Closed-walk bounds for the Γ-matrix Kitaev model on the hyperkagome lattice

Spins 3/2, each with five anticommuting Hermitian matrices Γ that square to 1, sit on the infinite hyperkagome lattice (corner-sharing triangles in three dimensions). Its 3D cell has six sites (A1 to A6), and A4(0,1,0) is A4 shifted by (0,1,0) cells. Each cell's twelve bonds are equivalent, with K = 1: A1–A2, A1–A3, A1–A4, A1–A5, A2–A4(0,1,0), A2–A5, A2–A6(1,1,0), A3–A4, A3–A5(0,0,1), A3–A6, A4–A6(1,0,0), A5–A6(0,0,−1).
A site uses a different Γ for each of its bonds in H = Σ K ΓᵢΓⱼ. Bound the ground-state energy per site, e, without assuming a flux sector.

Bounds are rounded outwards (lower ones down, upper ones up). Gaps come from the printed bounds.

Kitaev's mapping turns H into free Majorana fermions with conserved bond signs uᵢⱼ = −uⱼᵢ = ±1. For the best signs, e = −⟨|ε|⟩/2, averaged over the eigenvalues ε of Mᵢⱼ = iKuᵢⱼ. Row sums show |ε| ≤ 4. The moments μₙ = ⟨εⁿ⟩ count closed walks, and odd loops cancel against their reverses. Let w₁ be the mean product of iu around these loops, from −1 (π flux) to 1:
w₁: A1–A4–A6(1,0,0)–A3(1,0,0)–A1(1,0,0)–A5(1,0,0)–A6(1,0,−1)–A4(0,0,−1)–A3(0,0,−1)–A5, six decagons a cell
With ΣK² = 4 at A1,
  μ₂ = 4
  μ₄ = 28
  μ₆ = 228
  μ₈ = 1996
  μ₁₀ = 18244 + 20w₁
  μ₁₂ = 171644 + 720w₁ + 1080v
where −1 ≤ v ≤ 1 averages the 270 further loops a cell that 12 steps can trace.

Cauchy–Schwarz gives e ≥ −√μ₂/2 ≥ −1.0000. An even polynomial that touches t = |ε| from above at 1 and 3 uses more:
  171 + 235t² − 23t⁴ + t⁶ − 384t = (t − 1)²(t − 3)²(19 + 8t + t²) ≥ 0.
Averaging gives 384⟨|ε|⟩ ≤ 695 for any flux. So e ≥ −695/768 > −0.9050.

For a trial sector, take u = 1 along each bond as listed, but −1 on A1–A3, A1(0,0,1)–A2(0,0,1), A1(0,0,1)–A3(0,0,1) and A4(0,0,1)–A6(1,0,1), repeated by (1,1,0), (1,0,1) and (0,1,1). Then w₁ = 1/3, and this sector has μ₄ = 28 and μ₆ = 228. Hölder's inequality gives e ≤ −√(μ₂³/μ₄)/2 ≤ −0.7559, and polynomials under |ε| of degree 8, 12, 16 and 32 give −0.8226, −0.8443, −0.8561 and −0.8681. An uncertified band sum is −0.8716.

Any even polynomial above |ε| on [0, 4] bounds e from below once every loop is given its worst flux. A linear program picks one of each degree, and Sturm's theorem checks it. An entry keeps the bound of an earlier polynomial, of the same or a lower degree, where that is higher. The last two columns describe the uncertified optimum, and like the gap they use the loop relations.
degree | loop types | e ≥ | with loop relations | relative gap to −0.8681 | touches at t | w₁
2 | 0 | −1.0000 | −1.0000 | 15% | 2.0 | –
4 | 0 | −0.9533 | −0.9533 | 9.8% | 1.7, 4.0 | –
6 | 0 | −0.9027 | −0.9027 | 4.0% | 1.1, 2.9 | –
8 | 0 | −0.8960 | −0.8960 | 3.2% | 1.0, 2.8, 4.0 | –
10 | 1 | −0.8844 | −0.8844 | 1.9% | 0.8, 2.3, 3.1 | 1
12 | 16 | −0.8844 | −0.8835 | 1.8% | 0.8, 2.2, 3.1, 4.0 | 0.5
14 | 77 | −0.8844 | −0.8831 | 1.7% | 0.8, 2.2, 3.0, 3.3 | 0.36
16 | 168 | −0.8844 | −0.8830 | 1.7% | 0.8, 2.2, 3.1, 3.4 | 0.25
The 1214 loop relations at degree 16 are among the linear inequalities that follow when two loops' signs fix that of a third.

The best lower bound is the table's entry for degree 16 with loop relations, from a separate polynomial that isn't printed. So −0.8830 ≤ e ≤ −0.8681. The 0.0149 between the bounds is too wide for this energy argument to fix the sign of w₁.